OHe⁹⁺ at a bond length of 0.15: a lower bound from the local energy, built term by term

An electron moves around two fixed nuclei on the z axis: A, of charge 8, at z = −0.075, and B, of charge 2, at z = 0.075. Its distances are a from A and b from B. E is the ground-state energy. In atomic units, without the constant Coulomb energy between A and B,
  H = −∇²/2 + V, with V = −8/a − 2/b.
A large variational calculation gives E ≈ −43.3337 (computed), and the continuum starts at 0. The task is to prove a lower bound without a basis set.

Use the prolate spheroidal coordinates λ = 20(a + b)/3 and μ = 20(a − b)/3, and let p = λ² − μ², so that λ ≥ 1, −1 ≤ μ ≤ 1 and V = 80μ/p − 400λ/(3p). The lowest state is unique and has no nodes, so it is a function of λ and μ. With Δ = ∇²,
  |∇λ|² = 1600(λ² − 1)/(9p), |∇μ|² = 1600(1 − μ²)/(9p), ∇λ·∇μ = 0, Δλ = 3200λ/(9p), Δμ = −3200μ/(9p).

The local energy of φ = exp(−S) is
  W = Hφ/φ = V + ΔS/2 − |∇S|²/2.
For any state ψ of this form, integration by parts gives ⟨ψ|H − W|ψ⟩ = ∫|∇ψ − ψ∇φ/φ|²/2 ≥ 0, so E ≥ inf W (Barta's inequality). Here S must be finite inside the region. It may have cusps, but no kink across a surface, which would add a delta function to W. W is concave in the coefficients of S, so optimizing them is a convex problem with one constraint for each configuration, and only a few constraints are active. Adding a multiple of f to S changes W at the rate Δf/2 − ∇S·∇f. It can raise the best bound by at most its coefficient times the sum of these rates, weighted by the active constraints' Lagrange multipliers. Limits are for ε → 0⁺. Where W diverges, the constraint is that its leading coefficient is not negative, and the rates are those of that coefficient. The rates use the printed coefficients. Multipliers and optimized values are only computed. The multipliers add up to 1, apart from those where W diverges, and negligible ones are left out. “Proved” means that W ≥ the bound, with its denominators cleared, was verified rigorously for all configurations by Bernstein subdivision. Proved bounds are rounded down, and the gaps and their percentages come from the bounds and E as printed.

Start with S = αλ + βμ, for which
  W = −800α²(λ² − 1)/(9p) − 800β²(1 − μ²)/(9p) + 400(4α − 3)λ/(9p) + 80(9 − 20β)μ/(9p).
With β = 0.45 and α = 0.75, E ≥ −50 is proved, which leaves a gap of 6.7 to the computed E.
At the optimum, the active constraints are:
  (1) λ = 3, μ = 1 (on the axis, 0.15 from B): W = −800α²/9 + 200α/3 − 200β/9 − 40, multiplier 1
  (2) λ = 1, μ = ε − 1 (at A): εW → 800α/9 + 800β/9 − 320/3, multiplier 0.5
  (3) λ = 1 + ε, μ = 1 (at B): εW → 800α/9 − 800β/9 − 80/3, multiplier 0.25
Constraint (1) lies on μ = 1, where
  W = −800α²/9 + 80(9 − 20β)/(9(λ² − 1)) + 400(4α − 3)λ/(9(λ² − 1)).

Each new term comes from a scan of simple ones, with constants sized from the variational wave function. Every candidate in turn is added, with all the coefficients roughly optimized, and one is picked by how much of the gap it closes, with a penalty for a long Δf. The other candidates shown are sampled afterwards, favouring those that gain, but leaving out any that beat it or nearly tie. Pairs of the candidates shown are tried too, though some may be skipped. A pair is kept only if it looks clearly better than those tried that include the term picked and have no tiny coefficient. The search also tries dropping a term that it added earlier, or changing any constant in it. These tries are reported only when they are adopted.

Round 1. About 30 candidates are tried for a term γf, including these:
  f = ln(4 − μ), Δf = (3200μ/(4 − μ) − 1600(1 − μ²)/(4 − μ)²)/(9p).
  f = μ/(1 + λ), Δf = (−3200μ/(1 + λ) − 3200λμ/(1 + λ)² + 3200μ(λ² − 1)/(1 + λ)³)/(9p).
  f = ln(2 + λ + μ), Δf = (3200(λ − μ)/(2 + λ + μ) + 1600(μ² − λ²)/(2 + λ + μ)²)/(9p).
  f = μ⁶, Δf = 3200(5μ⁴ − 7μ⁶)/(3p).
  f = ln(λ² + μ²), Δf = 3200(2 + λ² + μ²)/(9(λ² + μ²)²).
  f = ln(3 + μ), Δf = (1600(μ² − 1)/(3 + μ)² − 3200μ/(3 + μ))/(9p).
One more from the sample is left out, because its weighted sum of rates is unreliable.
With all the coefficients optimized again:
  f | rates at (1), (2), (3) | weighted sum | best γ | bound
  ln(4 − μ) | 7.4, −18, 30 | 5.9 | 1.4 | −44.0
  μ/(1 + λ) | 1.4, 67, −67 | 18 | no gain (meaning under about 1% of what is left to gain)
  ln(2 + λ + μ) | −17, 89, 0 | 28 | no gain
  μ⁶ | −130, −530, −530 | −530 | −0.014 | −46.9
  ln(λ² + μ²) | −59, 0, 0 | −59 | no gain
  ln(3 + μ) | −5.6, 44, −22 | 11 | 0.78 | −45.2
Keep ln(4 − μ), so that S = αλ + βμ + γ ln(4 − μ).
With γ = 1.44, β = 0.83 and α = 0.68, E ≥ −44.02 is proved, which leaves a gap of 0.69.
At the optimum, the active constraints are:
  (1) λ = 1.98, μ = −0.68 (0.098 from A): multiplier 0.66
  (2) λ = 2, μ = 0.5 (0.11 from B): multiplier 0.34

Round 2. About 25 candidates are tried for a term δf, including these:
  f = μ/λ, Δf = −3200(μ/λ³ + μ/λ)/(9p).
  f = ln(λ² + μ²).
  f = μ²/(1 + λ), Δf = (3200(1 − 3μ²)/(1 + λ) − 3200λμ²/(1 + λ)² + 3200μ²(λ² − 1)/(1 + λ)³)/(9p).
  f = λμ, Δf = 0.
  f = ln(1.5 − μ), Δf = (3200μ/(1.5 − μ) − 1600(1 − μ²)/(1.5 − μ)²)/(9p).
  f = ln(20 + λ²), Δf = (3200(3λ² − 1)/(20 + λ²) + 6400(λ² − λ⁴)/(20 + λ²)²)/(9p).
With all the coefficients optimized again:
  f | rates at (1), (2) | weighted sum | best δ | bound
  μ/λ | −2.8, −10 | −5.2 | −0.011 | −43.93
  ln(λ² + μ²) | −29, −33 | −30 | −0.0088 | −43.74
  μ²/(1 + λ) | 2.5, 0.36 | 1.8 | 0.011 | −43.97
  λμ | 40.8, −78.1 | 0.37 | no gain
  ln(1.5 − μ) | −12.3, 20.8 | −1.0 | −0.0081 | −43.98
  ln(20 + λ²) | 4.2, 3.6 | 4.0 | 0.15 | −43.43
Keep ln(20 + λ²), so that S = αλ + βμ + γ ln(4 − μ) + δ ln(20 + λ²).
With δ = 0.146, γ = 1.4, β = 0.81986 and α = 0.6493, E ≥ −43.434 is proved, which leaves a gap of 0.10.
At the optimum, the active constraints are:
  (1) λ = 3.5, μ = −0.7 (0.21 from A): multiplier 0.52
  (2) λ = 1.48, μ = −0.68 (0.060 from A): multiplier 0.28
  (3) λ = 1.48, μ = 0.47 (0.076 from B): multiplier 0.2

Round 3. About 25 candidates are tried for a term ηf, including these:
  f = ln(1 + λ + μ), Δf = (3200(λ − μ)/(1 + λ + μ) + 1600(μ² − λ²)/(1 + λ + μ)²)/(9p).
  f = μ⁶.
  f = ln(λ), Δf = 1600(1/λ² + 1)/(9p).
  f = ln(1.5 − μ).
  f = ln(λ² + μ²).
With all the coefficients optimized again:
  f | rates at (1), (2), (3) | weighted sum | best η | bound
  ln(1 + λ + μ) | −21, 35, −14 | −3.9 | no gain
  μ⁶ | 21, 140, 42 | 59 | 0.00013 | −43.424
  ln(λ) | −25, 20, 17 | −4 | −0.011 | −43.393
  ln(1.5 − μ) | −3.8, −25, 37 | −1.6 | −0.0080 | −43.424
  ln(λ² + μ²) | −47, 41, 35 | −6.0 | −0.0021 | −43.423
Keep ln(λ), so that S = αλ + βμ + γ ln(4 − μ) + δ ln(20 + λ²) + η ln(λ).
With η = −0.011, δ = 0.096, γ = 1.4, β = 0.8198 and α = 0.6627, E ≥ −43.396 is proved, which leaves a gap of 0.062.
At the optimum, the active constraints are:
  (1) λ = 2.95, μ = 0.47 (0.19 from B): multiplier 0.669
  (2) λ = 1.46, μ = −0.68 (0.059 from A): multiplier 0.25
  (3) λ = 1.46, μ = 0.47 (0.074 from B): multiplier 0.05
  (4) λ = 1, μ = −0.68 (between A and B, 0.024 from A): multiplier 0.03
  (5) λ = 3, μ = −0.7 (0.17 from A): multiplier 0.001
Constraint (4) lies on λ = 1, where
  W = 400(84α + 8δ + 84η − 63)/(189(1 − μ²)) + 80(9 − 20β)μ/(9(1 − μ²)) + 1600γμ/(9(1 − μ²)(4 − μ)) − 800γ/(9(4 − μ)²) − 800(β − γ/(4 − μ))²/9.

Round 4. Try other constants in the term ln(20 + λ²), written as ln(k + λ²):
  k = 3: −43.396
  k = 10: −43.496
  k = 50: −43.382
  k = 100: −43.404
Keep k = 50, so that S = αλ + βμ + γ ln(4 − μ) + δ ln(50 + λ²) + η ln(λ).
With η = −0.017, δ = 0.123, γ = 1.406, β = 0.82126 and α = 0.673, E ≥ −43.383 is proved, which leaves a gap of 0.049.
At the optimum, the active constraints are:
  (1) λ = 1.92, μ = 0.47 (0.11 from B): multiplier 0.36
  (2) λ = 1.92, μ = −0.68 (0.093 from A): multiplier 0.34
  (3) λ = 5, μ = −0.7 (0.32 from A): multiplier 0.25
  (4) λ = 1, μ = −0.68 (between A and B, 0.024 from A): multiplier 0.05

Round 5. About 25 candidates are tried for a term ζf, including these:
  f = μ²/λ, Δf = 3200(1/λ − μ²/λ³ − 3μ²/λ)/(9p).
  f = ln(10 + λ²), Δf = (3200(3λ² − 1)/(10 + λ²) + 6400(λ² − λ⁴)/(10 + λ²)²)/(9p).
  f = μ⁶.
  f = ln(5 + λ + μ), Δf = (3200(λ − μ)/(5 + λ + μ) + 1600(μ² − λ²)/(5 + λ + μ)²)/(9p).
  f = ln(1.2 + μ), Δf = (1600(μ² − 1)/(1.2 + μ)² − 3200μ/(1.2 + μ))/(9p).
  f = μ²/(1 + μ²), Δf = (3200(1 − 3μ²)/(1 + μ²) + 3200(7μ⁴ − 5μ²)/(1 + μ²)² + 12800(μ⁴ − μ⁶)/(1 + μ²)³)/(9p).
  f = ln(1.5 − μ).
With all the coefficients optimized again:
  f | rates at (1), (2), (3), (4) | weighted sum | best ζ | bound
  μ²/λ | 4.7, 8.7, 2.2, −160 | −2.8 | no gain
  ln(10 + λ²) | 6.3, 6.7, −26, 60 | 1.0 | 0.016 | −43.372
  μ⁶ | 24, 76, 10, 450 | 59 | 0.00013 | −43.375
  ln(5 + λ + μ) | −6.4, 2.2, −9.6, 84 | 0.24 | no gain
  ln(1.2 + μ) | −32, −12, −1.1, −74 | −20 | −0.00025 | −43.377
  μ²/(1 + μ²) | −18, −18, −2.5, −110 | −19 | −0.00087 | −43.368
  ln(1.5 − μ) | 21, −13, −1.8, −79 | −1.3 | −0.0080 | −43.374
Keep μ²/(1 + μ²), so that S = αλ + βμ + γ ln(4 − μ) + δ ln(50 + λ²) + η ln(λ) + ζμ²/(1 + μ²).
With ζ = −0.0009, η = −0.0174, δ = 0.12, γ = 1.383, β = 0.81573 and α = 0.67332, E ≥ −43.369 is proved, which leaves a gap of 0.035.
At the optimum, the active constraints are:
  (1) λ = 1.92, μ = 0.02 (0.14 from B): multiplier 0.317
  (2) λ = 5, μ = 0 (in the midplane): multiplier 0.25
  (3) λ = 1.91, μ = 0.48 (0.11 from B): multiplier 0.22
  (4) λ = 1.92, μ = −0.82 (0.083 from A): multiplier 0.18
  (5) λ = 1, μ = −0.82 (between A and B, 0.014 from A): multiplier 0.03
  (6) λ = 5, μ = −1 (on the axis, 0.30 from A): multiplier 0.003
Constraint (6) lies on μ = −1, where
  W = −800η/(9λ²) + 1600δ/(9(50 + λ²)) + 3200δλ²/(9(50 + λ²)(λ² − 1)) − 3200δλ²/(9(50 + λ²)²) + 80(20β − 4γ − 10ζ + 20η − 9)/(9(λ² − 1)) + 400(4α − 3)λ/(9(λ² − 1)) − 800(η/λ + α + 2δλ/(50 + λ²))²/9.

Round 6. About 25 candidates are tried for a term κf, including these:
  f = ln(10 + λ²).
  f = μ⁵, Δf = 16000(2μ³ − 3μ⁵)/(9p).
  f = ln(3 + μ).
  f = μ²/(10 + λ), Δf = (3200(1 − 3μ²)/(10 + λ) − 3200λμ²/(10 + λ)² + 3200μ²(λ² − 1)/(10 + λ)³)/(9p).
  f = μ⁶.
  f = ln(5 + λ + μ).
With all the coefficients optimized again:
  f | rates at (1), (2), (3), (4), (5), (6) | weighted sum | best κ | bound
  ln(10 + λ²) | 5.89, −25.4, 6.57, 7.20, 98.7, −26.4 | 1.1 | 0.016 | −43.359
  μ⁵ | 0.0038, 0, 33, −20, −190, 37 | −1.9 | no gain
  ln(3 + μ) | −10.4, −1.51, −13.7, 15.5, 142, 3.70 | 0.37 | 0.0092 | −43.366
  μ²/(10 + λ) | 4.0, 0.47, −0.0059, −3.6, −39, −0.56 | −0.44 | no gain
  μ⁶ | 0.00012, 0, 25, 46, 430, −44 | 27 | 0.000059 | −43.367
  ln(5 + λ + μ) | −4.5, −9.4, −6.4, 5.0, 170, −9.7 | 0.79 | no gain
Keep ln(10 + λ²), so that S = αλ + βμ + γ ln(4 − μ) + δ ln(50 + λ²) + η ln(λ) + ζμ²/(1 + μ²) + κ ln(10 + λ²).
With κ = 0.016, ζ = −0.0009, η = −0.013, δ = 0.129, γ = 1.383, β = 0.8157 and α = 0.6657, E ≥ −43.36 is proved, which leaves a gap of 0.026.
At the optimum, the active constraints are:
  (1) λ = 3.7, μ = 0.5 (0.24 from B): multiplier 0.357
  (2) λ = 1.71, μ = 0.02 (0.13 from B): multiplier 0.28
  (3) λ = 1.71, μ = −0.83 (0.066 from A): multiplier 0.16
  (4) λ = 1.71, μ = 0.48 (0.092 from B): multiplier 0.1
  (5) λ = 3.7, μ = −0.8 (0.22 from A): multiplier 0.07
  (6) λ = 1, μ = −0.82 (between A and B, 0.014 from A): multiplier 0.03
  (7) λ = 4, μ = 0 (in the midplane): multiplier 0.003

Round 7. Try other constants in the term μ²/(1 + μ²), written as μ²/(k + μ²):
  k = 0.2: −43.3665
  k = 0.5: −43.3618
  k = 3: −43.3531
  k = 5: −43.3522
Keep k = 5, so that S = αλ + βμ + γ ln(4 − μ) + δ ln(50 + λ²) + η ln(λ) + ζμ²/(5 + μ²) + κ ln(10 + λ²).
With κ = 0.016, ζ = −0.015, η = −0.013, δ = 0.1297, γ = 1.304, β = 0.7961 and α = 0.66557, E ≥ −43.3529 is proved, which leaves a gap of 0.019.

So far, S = 0.66557λ + 0.7961μ + 1.304 ln(4 − μ) + 0.1297 ln(50 + λ²) − 0.013 ln(λ) − 0.015μ²/(5 + μ²) + 0.016 ln(10 + λ²)
gives E ≥ −43.3529. The gap is 0.29% of the first one, and 0.044% of the binding energy. Optimized, all the terms give −43.3522, and leaving out one that was added earlier would give:
  without ln(4 − μ): −43.94
  without ln(50 + λ²): −43.476
  without ln(λ): −43.390
  without μ²/(5 + μ²): −43.372

The search went further. Those steps are left out, as each gained little or was not proved, but they did lead to a better bound. The best one proved is E ≥ −43.3519, which leaves a gap of 0.018, and comes from
  S = 0.66555λ + 0.79746μ + 1.3095 ln(4 − μ) + 0.1298 ln(50 + λ²) − 0.013 ln(λ) − 0.014μ²/(5 + μ²) + 0.016 ln(10 + λ²) − 0.00004μ²/(0.3 + μ²).